Two proposed lower bounds for BH⁵⁺ at R = 0.5

In atomic units and in the continuum, h = −∇²/2 − 5/r₁ − 1/r₂, with the centres fixed 0.5 apart. E is its lowest level.
Test these claims.
(a) exp(−5r₁ − r₂) has the local energy −13 − 5·cos θ, with θ the angle at the electron. Where r₁ = r₂ = 0.5, θ = 60°, and the electron is mostly closer, so E ≥ −13 − 5/2.
(b) The 1s orbital of the first centre is that atom's exact ground state, so perturbing it to first order gives E ≥ −25/2 − 1·(1 − 3.5·e^(−5))/0.5.

Final and intermediate bounds are rounded outwards (lower ones down, upper ones up) unless marked otherwise, with their coefficients and those of P rounded in the safe direction. The gap comes from the printed bounds.

1. A bound that holds. Put ξ = (r₁ + r₂)/0.5, η = (r₂ − r₁)/0.5, x = (1 − η)/2 and ψ = (ξ + c)^σ·e^(βη − pξ)P(x), with σ = 3/(2p) − 1. Then hψ/ψ + 2p²/0.5² = (GP/P − f)/(2r₁r₂), where y = 1/(ξ + c),
f = σ[2pc + σ + 1 − 2(p(c² − 1) + cσ)y + (σ − 1)(c² − 1)y²] and GP = x(1 − x)(4(p² − β²)P + 4βP′ − P″) + (1 − 2x)((2β − 2)P − P′).
By Barta's inequality, P > 0 and GP ≥ P·max f prove that h is at least −2p²/R², with R the distance between the centres. P comes from the power series, and a polynomial is nonnegative on [0, 1] if its coefficients' running sums are.
At p = 1.36, σ = 3/2.72 − 1 ≈ 0.10294, and c = 1 gives f ≤ 0.394 − 0.021y ≤ 0.394 for 0 < y ≤ 1/2.
With β = 0.9, P = 1 − 0.6x + 0.39x² has GP − 0.394P = 0.006 − 0.0052x + 0.1829x² + 1.464816x³ − 1.621776x⁴, with running sums 0.006, 0.0008, 0.1837, 1.648516, 0.02674.
So E ≥ −2·1.36²/0.5² ≥ −14.797.

2. A trial state. Take e^(−1.3ξ)Y with Y = 1 + 1.1η + 0.8η² + 0.3η³. The volume element is (ξ² − η²)dξ dη. So for charges Z₁ and Z₂ and a decay rate w in ξ, ⟨h⟩ = 2⟨w²(ξ² − 1) + (1 − η²)Y′²/Y² − R(Z₁ + Z₂)ξ − R(Z₁ − Z₂)η⟩/(R²⟨ξ² − η²⟩), with separate averages over ξ and η. The weight e^(−2.6ξ) on ξ > 1 gives ⟨ξ⟩ = 18/13 and ⟨ξ²⟩ = 349/169. Also
Y² = 1 + 2.2η + 2.81η² + 2.36η³ + 1.3η⁴ + 0.48η⁵ + 0.09η⁶ and (1 − η²)Y′² = 1.21 + 3.52η + 3.33η² − 0.64η³ − 3.73η⁴ − 2.88η⁵ − 0.81η⁶.
The weight Y² has mean 232/105 on |η| < 1, and gives ⟨η⟩ = 418/725, ⟨η²⟩ = 358/725 and ⟨(1 − η²)Y′²/Y²⟩ = 0.66. So
⟨h⟩ ≈ 2(1.3²·1.06509 + 0.66 − 3·1.38462 − 2·0.576552)/(0.5²(2.06509 − 0.493793)), and ⟨h⟩ ≤ −14.494.

3. The claims.
(a) comes to −15.5. That's true, as E ≥ −14.797, but the argument fails. Barta's bound needs the least local energy anywhere, however unlikely the place. On the axis beyond either centre θ = 0, which gives −18.
(b) comes to −14.453 (rounded down), and is false: the trial state lies at least 0.041 below it. E is concave in the second charge, so its tangent is an upper bound.

Result: −14.797 ≤ E ≤ −14.494. The gap is 2.1% of the trial state's total binding, 14.494.